Six neutrons in the 0i13/2 shell with a Gaussian force: bounds on the lowest I = 7 level

Six neutrons occupy one j = 13/2 orbit, a finite basis of 14 states, as in the simplest model of ¹⁸⁸Pb on a ¹⁸²Pb core. In MeV,
H = −2 n₀ − 1.57 n₂ − 1.02 n₄ − 0.65 n₆ − 0.43 n₈ − 0.3 n₁₀ − 0.21 n₁₂,
where n_J counts the pairs of angular momentum J = 0, 2, …, 12. The pair energies come, scaled and rounded, from an attraction ∝ exp(−r²/μ²) that acts only in even partial waves, with μ = 1.5 in units of the oscillator length. Bound E, the lowest of the nine levels with total spin I = 7.

Bounds are rounded outwards (lower ones down, upper ones up), and the certificate's collected terms down. Gaps and percentages come from the printed numbers.

⟨H⟩ depends only on the mean n_J ≥ 0, so minimizing it under any conditions that every state obeys bounds E from below. There are 6·5/2 = 15 pairs, so E ≥ 15·(−2) = −30. Written as a sum over pairs, I² fixes X = 6 n₂ + 20 n₄ + 42 n₆ + 72 n₈ + 110 n₁₀ + 156 n₁₂ at I(I + 1) + 6·4·j(j + 1) = 56 + 1170 = 1226. These sum rules give −15.94, at n₀ = 557/78 and n₁₂ = 613/78.

The square of the rank-k multipole operator (k = 2, …, 13) can't be negative. Recoupled into pairs, it is G_k = 6 + 2 Σ R_k(J) n_J ≥ 0, with R_k(J) = −14{13/2 13/2 J; 13/2 13/2 k} (a 6j symbol). With v particles unpaired (the seniority), the quasi-spin Casimir gives n₀ = (6 − v)(10 − v)/28. The levels divide into 3 with v = 4 and 6 with v = 6, so n₀ ≤ 3/7.

Of these 13 inequalities the minimum violates seven. Each step imposes the violated one that raises the bound most. Only the closest runners-up are named, and bounds come from the unrounded minima.
1. G₃ = 6 − (48620 n₀ + 31603 n₂ + 2105 n₄ − 19994 n₆ − 16654 n₈ + 10725 n₁₀ + 17303 n₁₂)/24310 is −13.9 there. Imposing G₃ ≥ 0 gives E ≥ −11.07, at n₀ ≈ 3.045, n₆ ≈ 5.605 and n₁₂ ≈ 6.350. In its place, G₁₃ (which was −8.3) would give −11.08, G₅ (which was −15) would give −12.47 and n₀ ≤ 3/7 would give −13.42.
2. Imposing n₀ ≤ 3/7 gives E ≥ −10.62, at n₀ = 3/7, n₂ ≈ 3.40, n₆ ≈ 4.71 and n₁₂ ≈ 6.46. In its place, G₅ (which was −5.0) would give −10.62, G₁₃ (which was −0.59) would give −10.81 and G₁₁ (which was −4.7) would give −10.81.
3. G₅ = 6 − (184756 n₀ + 39083 n₂ − 81415 n₄ − 2886 n₆ + 64614 n₈ − 60159 n₁₀ + 73931 n₁₂)/92378 is −1.32 there. Imposing G₅ ≥ 0 gives E ≥ −10.52, at n₀ = 3/7, n₂ ≈ 2.80, n₄ ≈ 1.29, n₆ ≈ 3.96 and n₁₂ ≈ 6.52.
4. G₄ = 6 + (7956 n₀ + 3519 n₂ − 2263 n₄ − 3006 n₆ + 1494 n₈ + 2349 n₁₀ − 3861 n₁₂)/3978 is −0.72 there. Imposing G₄ ≥ 0 gives E ≥ −10.48, at n₀ = 3/7, n₂ ≈ 2.96, n₄ ≈ 0.856, n₆ ≈ 4.13, n₁₀ ≈ 0.366 and n₁₂ ≈ 6.27.
Now all 13 hold. For a certificate, subtract the conditions with rounded multipliers, collect terms, and give all 15 pairs the lowest coefficient:
H ≥ H − 0.3024 G₃ − 0.05958 (3/7 − n₀) − 0.1041 G₅ − 0.05208 G₄ − 0.008787 (X − 1226)
≥ 7.9958 − 1.2316 n₀ − 1.2317 n₂ − 1.2317 n₄ − 1.2317 n₆ − 1.2166 n₈ − 1.2318 n₁₀ − 1.2317 n₁₂
≥ 7.9958 − 15·1.2318 ≥ −10.49. The unrounded certificate, which isn't printed, proves the stronger −10.48.
Leaving out one group at a time, the linear program falls to −13.42 without the odd-rank G_k, to −10.57 without seniority and to −10.52 without the even-rank G_k.

Trial states in this sector bound E from above. One of greatest G₂, with n_J ≈ 0.03, 1.89, 1.94, 2.26, 2.41, 2.19, 4.27, gives E ≤ −9.07. The best I = 7 vector in 103 determinants (20 ms), with n_J ≈ 0.02, 1.99, 1.97, 1.98, 2.48, 2.43, 4.14, gives E ≤ −9.11. The best vector's excess of 1.38 MeV over −10.49 comes from the certificate's terms (multiplier times value in the unrounded state), led by 0.3024·2.51 for G₃ (55%), 0.1041·3.46 for G₅ (26%), 0.05208·3.53 for G₄ (13%) and 0.0152·2.48 for n₈ (3%).

For O of the form a†a†a† (T1) or a†a†a (T2), the three-body terms of O†O + OO† ≥ 0 cancel, which leaves 34 matrix conditions on the n_J, of size ≤ 7. Step 4 violates 19, above all T2 at rank 7/2. That one implies −40 n₀ + 16 n₂ + 64 n₄ + 18 n₆ + 5 n₈ + 133 n₁₀ − 83 n₁₂ ≥ 0, where step 4 has −312, and this cut alone gives −10.18. With all 34, a minimum (uncertified) has n_J ≈ 0.43, 2.25, 1.70, 2.15, 1.65, 2.04, 4.77.
conditions | E ≥ | gap | time
sum rules | −15.94 | 465% | <1 ms
linear program | −10.48 | 93% | 1 ms
+ T1 | −10.20 | 74% | 20 ms
+ T2 | −9.86 | 51% | 40 ms
Gaps to the upper bound are shares of the 1.47 MeV of binding below −7.64, the mean energy of all states. So −9.86 ≤ E ≤ −9.11 MeV, with the lower bound from the T2 row, whose own certificate isn't printed.

Adding ⟨H⟩ ≤ −9.11 and extremizing each n_J encloses its mean in the true lowest state.
J | linear program | + T1, T2
0 | 0.00 to 0.43 | 0.00 to 0.43
2 | 0.00 to 3.97 | 0.51 to 2.93
4 | 0.00 to 6.03 | 0.04 to 4.06
6 | 0.00 to 6.22 | 0.49 to 4.71
8 | 0.00 to 5.86 | 0.58 to 4.31
10 | 0.00 to 7.43 | 1.34 to 5.59
12 | 0.93 to 6.39 | 2.16 to 4.96